A characteristic polynomial for the quantum dimer model on a Möbius ladder of four rungs

The bonds ⟨ij⟩ are 1–2, 1–5, 1–8, 2–3, 2–6, 3–4, 3–7, 4–5, 4–8, 5–6, 6–7, 7–8. The states are the coverings of all sites by disjoint bonds. Each way of re-pairing two dimers has amplitude −t, and adds v to the energy of the covering that allows it. Enclose the lowest eigenvalue E₀ for
  (a) t = 1; v = 3
  (b) t = 3; v = −4
  (c) t = 1; v = −4
  (d) t = 1; v = −2

Bounds are rounded outwards (lower ones down, upper ones up). Percentages come from the rounded numbers as printed.

(a) No off-diagonal element is positive, so by Perron–Frobenius some ground state is nonnegative and has every symmetry. Up to the site permutations (1 2 3 4 5 6 7 8) and (1 3)(4 8)(5 7), the amplitudes (with their weights) are ψ₁ on [1–2 3–4 5–6 7–8] (2), ψ₂ on [1–2 3–7 4–8 5–6] (4), ψ₃ on [1–5 2–6 3–7 4–8] (1). The weight w counts the configurations that share an amplitude. H is symmetric for the squared norm Σ wψ², and ⟨H⟩ = Σ wψ(Hψ)/Σ wψ². On the amplitudes, H acts as
  (Hψ)₁ = 6ψ₁ − 2ψ₂
  (Hψ)₂ = −ψ₁ + 6ψ₂ − ψ₃
  (Hψ)₃ = −4ψ₂ + 12ψ₃
The sums of the principal minors, size by size, are 6 + 6 + 12 = 24; 34 + 72 + 68 = 174; 384. So q(x) = det(x − H) = x³ − 24x² + 174x − 384.

Expand about a whole number just below the spectrum: q(4 + u) = u³ − 12u² + 30u − 8. The roots u are real because H is Hermitian, and positive because the signs alternate. With cₖ the coefficient of uᵏ, Σ 1/u = −c₁/c₀ and Σ 1/u² = (c₁² − 2c₀c₂)/c₀², and each sum exceeds the term of the lowest root. Σ 1/u = 15/4 gives E₀ ≥ 4.2666 (Newton's step), and Σ 1/u² = (30² − 2·8·12)/8² gives E₀ ≥ 4 + 8/√708 ≥ 4.3006. The quotient of the sums is a weighted mean of the roots, so E₀ ≤ 4 + 30·8/708 ≤ 4.3390. The trial state ψ = (7, 6, 3) has Hψ = (30, 26, 12) and ⟨H⟩ = (420 + 624 + 36)/(98 + 144 + 9) = 1080/251 ≤ 4.3028.

Hence 4.3006 ≤ E₀ ≤ 4.3028, a gap of 0.13% of the trial energy's depth below the best unsymmetrized configuration (at 6). Numerically (uncertified) E₀ ≈ 4.30230, so the lower bound has 77% of the slack.

(b) Now
  (Hψ)₁ = −8ψ₁ − 6ψ₂
  (Hψ)₂ = −3ψ₁ − 8ψ₂ − 3ψ₃
  (Hψ)₃ = −12ψ₂ − 16ψ₃
The minors add to −8 − 8 − 16 = −32; 46 + 128 + 92 = 266; −448. So q(x) = x³ + 32x² + 266x + 448.

Now q(−20 + u) = u³ − 28u² + 186u − 72. Σ 1/u = 31/12 gives E₀ ≥ −19.6130, and Σ 1/u² = (186² − 2·72·28)/72² gives E₀ ≥ −20 + 72/√30564 ≥ −19.5882. Their quotient gives E₀ ≤ −20 + 186·72/30564 ≤ −19.5618. The trial state ψ = (1, 2, 7) has Hψ = (−20, −40, −136) and ⟨H⟩ = (−40 − 320 − 952)/(2 + 16 + 49) = −1312/67 ≤ −19.5820.

Hence −19.5882 ≤ E₀ ≤ −19.5820, a gap of 0.17% of the trial energy's depth below the best unsymmetrized configuration (at −16). Numerically E₀ ≈ −19.58769, so the upper bound has 92% of the slack.

(c) Now
  (Hψ)₁ = −8ψ₁ − 2ψ₂
  (Hψ)₂ = −ψ₁ − 8ψ₂ − ψ₃
  (Hψ)₃ = −4ψ₂ − 16ψ₃
The minors add to −8 − 8 − 16 = −32; 62 + 128 + 124 = 314; −960. So q(x) = x³ + 32x² + 314x + 960.

Now q(−17 + u) = u³ − 19u² + 93u − 43. Σ 1/u = 93/43 gives E₀ ≥ −16.5377, and Σ 1/u² = (93² − 2·43·19)/43² gives E₀ ≥ −17 + 43/√7015 ≥ −16.4867. Their quotient gives E₀ ≤ −17 + 93·43/7015 ≤ −16.4299. The trial state ψ = (0, 1, 8) has Hψ = (−2, −16, −132) and ⟨H⟩ = (−64 − 1056)/(4 + 64) = −280/17 ≤ −16.4705.

Hence −16.4867 ≤ E₀ ≤ −16.4705, a gap of 3.4% of the trial energy's depth below the best unsymmetrized configuration (at −16). Numerically E₀ ≈ −16.4849, so the upper bound has 89% of the slack.

(d) Now
  (Hψ)₁ = −4ψ₁ − 2ψ₂
  (Hψ)₂ = −ψ₁ − 4ψ₂ − ψ₃
  (Hψ)₃ = −4ψ₂ − 8ψ₃
The minors add to −4 − 4 − 8 = −16; 14 + 32 + 28 = 74; −96. So q(x) = x³ + 16x² + 74x + 96.

Now q(−9 + u) = u³ − 11u² + 29u − 3. Σ 1/u = 29/3 gives E₀ ≥ −8.8966, and Σ 1/u² = (29² − 2·3·11)/3² gives E₀ ≥ −9 + 3/√775 ≥ −8.8923. Their quotient gives E₀ ≤ −9 + 29·3/775 ≤ −8.8877. The trial state ψ = (1, 2, 9) has Hψ = (−8, −18, −80) and ⟨H⟩ = (−16 − 144 − 720)/(2 + 16 + 81) = −80/9 ≤ −8.8888.

Hence −8.8923 ≤ E₀ ≤ −8.8888, a gap of 0.39% of the trial energy's depth below the best unsymmetrized configuration (at −8). Numerically E₀ ≈ −8.89219, so the upper bound has 97% of the slack.